Bounds on the spin states of ions of spin 1/2 and 1 joined by two ligands at 90°

The cluster has seven orbitals and 11 electrons, with model parameters in eV:
- ion A: orbital d₁ at ε = 1; U = 3
- ligands L and M: orbitals x and y at ε = −6; U = 4, J = 1.2
- ion B: orbitals d₁ and d₂ at ε = −1; U = 3, J = 0.5
Each atom has Σ εᵢnᵢ + U Σ nᵢ↑nᵢ↓, plus Kanamori's (U − 5J/2)nᵢnⱼ − 2J Sᵢ·Sⱼ + J(c†ᵢ↑c†ᵢ↓cⱼ↓cⱼ↑ + h.c.) for each pair of its orbitals. The hopping −t Σσ (c†ᵢσ cⱼσ + h.c.) has t = 0.42 for A(d₁)–L(x), A(d₁)–L(y), B(d₁)–L(y), A(d₁)–M(x), A(d₁)–M(y) and B(d₁)–M(y); t = −0.42 for B(d₁)–L(x) and B(d₁)–M(x); t = 0.1 for A(d₁)–B(d₁).

E(S) is this finite model's lowest energy with total spin S, measured from −23.5 eV, the rounded minimum without hopping. Which spin is lowest, and how much of the Hilbert space does a proof need?

Bounds are rounded outwards (lower ones down, upper ones up, after a tiny safety margin that can shift even round values). Unless stated otherwise, differences and percentages come from the printed numbers.

Write n(s) for an atom with n electrons and spin s. The atomic multiplets used below are
- A: 0(0) at 0; 1(1/2) at 1; 2(0) at 5
- L and M: 2(1) at −11.6; 2(0) at −9.2 and −6.8; 3(1/2) at −12; 4(0) at −12
- B: 1(1/2) at −1; 2(1) at −0.5; 2(0) at 0.5; 3(1/2) at 3.5

Sort the states of spin S into classes by the multiplet on each atom, merging classes that differ by a symmetry of the bond pattern. If a state's parts have lengths xₖ, then ⟨H⟩ ≥ Σ fₖxₖ² − 2Σ τₖₗxₖxₗ, where fₖ is class k's atomic energy and τₖₗ, for l < k, is the norm of the hopping between two classes. So this comparison matrix's lowest eigenvalue bounds E(S) from below. H also conserves the parity of the electron count in each of {A(d₁), L(x), L(y), M(x), M(y), B(d₁)} and B(d₂), so each parity sector can have its own matrix, and E(S) is at least the least of their bounds. Numerically a lowest state lies in (even, odd) for S = 1/2 and 3/2. There the matrix has 11 classes for S = 1/2 and five classes for S = 3/2.

class | A L M B | f | τ to earlier rows, S = 1/2 | τ to earlier rows, S = 3/2 | x² at the bound, S = 1/2 | true weight
1 | 1(1/2) 4(0) 4(0) 2(1) | 0 | – | – | 0.815 | 0.922
2 | 1(1/2) 4(0) 4(0) 2(0) | 1 | – | no such state | 0.038 | 0.00002
3 | 0(0) 4(0) 4(0) 3(1/2) | 3 | 0.122 to 1, 0.0707 to 2 | no such state | 0.016 | 0.002
4 | 2(0) 4(0) 4(0) 1(1/2) | 3.5 | 0.122 to 1, 0.0707 to 2 | no such state | 0.009 | 0.001
5 | 1(1/2) 4(0) 3(1/2) 3(1/2) | 4 | 0.840 to 1, 0.840 to 2, 1.19 to 3 | 0.840 to 1 | 0.070 | 0.037
6 | 2(0) 4(0) 3(1/2) 2(1) | 4 | 0.840 to 1, 1.03 to 4, 0.100 to 5 | 0.840 to 1, 0.100 to 5 | 0.045 | 0.037
7 | 2(0) 4(0) 3(1/2) 2(0) | 5 | 0.840 to 2, 0.594 to 4, 0.100 to 5 | no such state | 0.003 | 0.00005
8 | 2(0) 3(1/2) 3(1/2) 3(1/2) | 8 | 0.840 to 5, 0.727 to 6, 0.727 to 7 | 0.840 to 5, 0.840 to 6 | 0.002 | 0.0008
9 | 2(0) 4(0) 2(1) 3(1/2) | 8.4 | 0.594 to 5, 0.297 to 6, 0.514 to 7 | 0.594 to 5, 0.594 to 6 | 0.0008 | 0.0002
10 | 2(0) 4(0) 2(0) 3(1/2) | 10.8 | 0.594 to 5, 0.514 to 6, 0.297 to 7 | no such state | 0.0006 | 0.0003
11 | 2(0) 4(0) 2(0) 3(1/2) | 13.2 | 0.594 to 5, 0.514 to 6, 0.297 to 7 | no such state | 0.0004 | <10⁻⁵

With their entries unrounded, the matrices' lowest eigenvalues are at least −0.4737 and −0.3526. Next, keep all states below a cut in f. Alone they give an upper bound. Keeping their coupling to the rest, whose own block is replaced by floors from its comparison matrix, gives a lower bound. For S = 1/2 the cuts keep 1, 4, 36, 74 and 96 of 112 states. The last row is a verified diagonalization, and the others took 0.3 s in all.

method | E(1/2) | E(3/2)
classes by charge alone | ≥ −0.6394 | ≥ −0.3576
classes by multiplet | ≥ −0.5280 | ≥ −0.3576
classes by multiplet and parity | ≥ −0.4737 | ≥ −0.3526
cut at 1 eV | [−0.474, 0.001] | [−0.353, 0.001]
cut at 3 eV | [−0.474, 0.001] | [−0.353, 0.001]
cut at 6 eV | [−0.3467, −0.3355] | [−0.3384, −0.3263]
cut at 10 eV | [−0.3467, −0.3430] | [−0.3384, −0.3383]
cut at 16 eV | [−0.3467, −0.3466] | [−0.3384, −0.3383]
all states | [−0.34661, −0.34660] | [−0.33837, −0.33836]

For S = 1/2 the multiplet bound in the sector shown misses the last row's upper end by 0.1271 eV, or 37% of |E(1/2)|, which measures the gain from hopping. Making the true state's couplings between classes all negative accounts for <0.1% of the unrounded slack; that part is interference around loops of classes. The ground state is a doublet, and the quartet is 8.23 to 8.25 meV higher. Given its upper bound, the rows down to the cut at 6 eV already exclude the other spin shown.

With every hopping scaled, the bound by multiplet and parity and a numerical eigenvector give these brackets.

factor | E(1/2) | E(3/2) | width/|E(1/2)|
0.25 | [−0.0236, −0.0225] | [−0.02216, −0.02198] | 4.9%
0.5 | [−0.101, −0.089] | [−0.0888, −0.0872] | 13%
1.5 | [−1.209, −0.743] | [−0.777, −0.727] | 63%
2 | [−2.216, −1.249] | [−1.333, −1.222] | 77%